The best order of 5 unequal ions on a ring

5 classical particles move on a circle of radius 1: 3 of kind A (charge q = 1), 1 of kind B (charge q = 6) and 1 of kind C (charge q = 9). A pair at chord distance r adds qq′/r. Find the order in the ground state, and enclose its energy E₀.

Bounds, including the cost of other orders, are rounded outwards (lower ones down, upper ones up), and the closest rival's energy down and its slack up. Percentages come from the printed bounds.

Clusters first. Each pair is best off diametrically opposite, which gives AA 3 × 0.5, AB 3 × 3, AC 3 × 4.5, BC 1 × 27. So E₀ ≥ 51. The sum of a triple's three such pair energies has the minimum (certified as below) AAA 1.7321 (×1), AAB 7.1576 (×3), AAC 10.3045 (×3), ABC 37.1401 (×3). Each pair lies in 3 triples, and dividing the total by 3 gives E₀ ≥ 55.17. The 5 clusters of 4, divided by 3, give 58.55.

In a fixed cyclic order a pair's angle θ stays between 0 and 2π, and with r = 2 sin(θ/2) its energy has a second derivative of at least (1/8)qq′. Under shifts δ with Σqδ = 0, the pairs' Taylor terms ½ × (1/8)qq′(δ − δ′)² add up to (9/8)Σqδ², as Σq = 18. So trial angles with net torques G (per radian) bound their whole order by E ≥ E_trial − Σ (2/9)G²/q. Take AABAC at 0, 40, 110, 185, 275 degrees. For each later particle, a row gives the distance, the pair energy and the torque on that particle, each calculated from the angles.
A₁ | 0.684, 1.4619, 2.008 | 1.638, 3.6623, 1.282 | 1.998, 0.5005, −0.011 | 1.351, 6.6608, −3.635
A₂ | 1.147, 5.2303, 3.735 | 1.907, 0.5243, 0.083 | 1.774, 5.0732, −1.32
B₃ | 1.218, 4.928, 3.211 | 1.983, 27.233, 1.793
A₄ | 1.414, 6.364, 3.182
particle | G | slack
A₁ | 0.356 | 0.028
A₂ | −0.49 | 0.053
B₃ | 0.013 | 6.3×10⁻⁶
A₄ | 0.101 | 0.0023
C₅ | 0.02 | 9.9×10⁻⁶
The rows' pair energies sum to 12.2855 + 10.8278 + 32.161 + 6.364. The minimum for AABAC is therefore in [61.554, 61.639].

trial for AABAC | lower | upper | gap/E₀
equal spacing | 56.8 | 63.7 | 11%
equilibrium rounded to 5° | 61.554 | 61.639 | 0.14%
equilibrium rounded to 1° | 61.6246 | 61.6298 | 0.0084%
equilibrium rounded to 0.1° | 61.628551 | 61.628583 | 5.2×10⁻⁵%
Measured from the final upper bound, the cluster bounds leave 17%, 10% and 5.0%.

The closest rival, AAABC, taken at 0, 35, 70, 140, 275, has the torques −0.206, 0.049, 0.035, −0.286, 0.407, so it can't go below its energy less its slack, 62.092 − 0.018 = 62.074. Certifying all 2 orders (up to rotation and reflection) at their equilibria, in interval arithmetic, took under 0.01 s.
rank | order | spacings, each to the nearest degree | E, at least
1 | AABAC | 38, 71, 76, 90, 86 | 61.628577
2 | AAABC | 35, 35, 70, 136, 84 | 62.087
The first equilibrium's energy is at most 61.628578. So 61.628577 ≤ E₀ ≤ 61.628578, and the ground state is AABAC. Any inequivalent order costs at least 0.45 more, about 0.73% of E₀.